A sum of squares for three coupled anharmonic coordinates

(a) A particle in three dimensions has H = −∇² + V with V = x⁴/4 + x²z²/4 + 4z⁴ + x²y/2 + 9y² (ħ²/2m = 1). E₀ is its lowest energy. Enclose E₀ between a sum of squares and a Gaussian.
(b) As in (a), with V = x⁴ + x²z²/4 + 4z⁴ + x²y/2 + 9y².
(c) As in (a), with V = 2x⁴ + x²z²/4 + 4z⁴ + x²y/2 + 9y².

Bounds are rounded outwards (lower ones down, upper ones up). Gaps and percentages come from the rounded numbers as printed.

(a) For any real vector field W, H = ΣAᵢ†Aᵢ + U with Aᵢ = ∂ᵢ + Wᵢ and U = V + div W − |W|². So E₀ ≥ min U.

W = (x, y, z) has div W = 3 and |W|² = x² + y² + z², so
  U = x⁴/4 + x²z²/4 + 4z⁴ + x²y/2 − x² + 8y² − z² + 3
    = (1/4)(x² + z²/2 + y − 2)² + (63/16)(z² − 2y/63 − 4/63)² + (488/63)(y + 31/488)² + 953/488
and E₀ ≥ 953/488 > 1.95.

W = (2x/3, 17y/6, 5z/3) has div W = 31/6 and |W|² = 4x²/9 + 289y²/36 + 25z²/9, so
  U = x⁴/4 + x²z²/4 + 4z⁴ + x²y/2 − 4x²/9 + 35y²/36 − 25z²/9 + 31/6
    = (1/4)(x² + 2z²/5 + y − 8/9)² + (99/25)(z² − 5y/198 − 65/198)² + x²z²/20 + (95/132)(y + 5/19)² + 6914/1539
and E₀ ≥ 6914/1539 > 4.49.

W = (7x/10, 29y/10 + 3/50, 8z/5) has div W = 26/5 and |W|² = 49x²/100 + 841y²/100 + 64z²/25 + 87y/250 + 9/2500, so
  U = x⁴/4 + x²z²/4 + 4z⁴ + x²y/2 − 49x²/100 + 59y²/100 − 64z²/25 − 87y/250 + 12991/2500
    = (1/4)(x² + z²/4 + y − 49/50)² + (255/64)(z² − 4y/255 − 26/85)² + x²z²/8 + (1729/5100)(y + 189/1235)² + 706353/154375
and E₀ ≥ 706353/154375 > 4.57.

Upper bound. Let ψ² be Gaussian with variances (α, β, δ) and mean (0, y₀, 0), so that its kinetic energy is 1/(4α) + 1/(4β) + 1/(4δ). Here ⟨V⟩ = 3α²/4 + αδ/4 + 12δ² + y₀α/2 + 9y₀² + 9β. With α = 1/2, β = 1/6, δ = 1/4 and y₀ = 0, E₀ ≤ (1/2 + 3/2 + 1) + (3/16 + 1/32 + 3/4 + 3/2) = 175/32 < 5.47.

So 4.57 ≤ E₀ ≤ 5.47, a gap of 17% of the zero-point energy. Numerically (uncertified) E₀ ≈ 5.379. On the same scale the lower bounds 1.95, 4.49 and 4.57 miss it by 64%, 17% and 15%, and the upper by 1.7%.

(b) W = (3x/2, 3y/2, 3z/2) has div W = 9/2 and |W|² = 9x²/4 + 9y²/4 + 9z²/4, so
  U = x⁴ + x²z²/4 + 4z⁴ + x²y/2 − 9x²/4 + 27y²/4 − 9z²/4 + 9/2
    = (x² + z²/8 + y/4 − 9/8)² + (255/64)(z² − 2y/255 − 79/255)² + (6821/1020)(y + 277/6821)² + z²/2 + 19378/6821
and E₀ ≥ 19378/6821 > 2.84.

W = (x, 17y/6, 5z/3) has div W = 11/2 and |W|² = x² + 289y²/36 + 25z²/9, so
  U = x⁴ + x²z²/4 + 4z⁴ + x²y/2 − x² + 35y²/36 − 25z²/9 + 11/2
    = (x² + z²/8 + y/4 − 9/16)² + (255/64)(z² − 2y/255 − 1519/4590)² + x²/8 + (2783/3060)(y + 52/363)² + 139034/29403
and E₀ ≥ 139034/29403 > 4.72.

Upper bound. Here ⟨V⟩ = 3α² + αδ/4 + 12δ² + y₀α/2 + 9y₀² + 9β. With α = 2/5, β = 1/6, δ = 1/5 and y₀ = 0, E₀ ≤ (5/8 + 3/2 + 5/4) + (12/25 + 1/50 + 12/25 + 3/2) = 1171/200 < 5.86.

So 4.72 ≤ E₀ ≤ 5.86, a gap of 20% of the zero-point energy. Numerically (uncertified) E₀ ≈ 5.762. On the same scale the lower bounds 2.84 and 4.72 miss it by 51% and 18%, and the upper by 1.7%.

(c) W = (3x/2, 3y/2, 3z/2) has div W = 9/2 and |W|² = 9x²/4 + 9y²/4 + 9z²/4, so
  U = 2x⁴ + x²z²/4 + 4z⁴ + x²y/2 − 9x²/4 + 27y²/4 − 9z²/4 + 9/2
    = 2(x² + z²/16 + y/8 − 9/16)² + (511/128)(z² − 2y/511 − 135/511)² + (13733/2044)(y + 9/443)² + 3177/886
and E₀ ≥ 3177/886 > 3.58.

W = (5x/4, 23y/8, 7z/4) has div W = 47/8 and |W|² = 25x²/16 + 529y²/64 + 49z²/16, so
  U = 2x⁴ + x²z²/4 + 4z⁴ + x²y/2 − 25x²/16 + 47y²/64 − 49z²/16 + 47/8
    = 2(x² + y/8 − 25/64)² + 4(z² − 49/128)² + x²z²/4 + (45/64)(y + 5/36)² + 183217/36864
and E₀ ≥ 183217/36864 > 4.97.

Upper bound. Here ⟨V⟩ = 6α² + αδ/4 + 12δ² + y₀α/2 + 9y₀² + 9β. With α = 1/4, β = 1/6, δ = 1/4 and y₀ = 0, E₀ ≤ (1 + 3/2 + 1) + (3/8 + 1/64 + 3/4 + 3/2) = 393/64 < 6.15.

So 4.97 ≤ E₀ ≤ 6.15, a gap of 20% of the zero-point energy. Numerically (uncertified) E₀ ≈ 6.034. On the same scale the lower bounds 3.58 and 4.97 miss it by 41% and 18%, and the upper by 1.9%.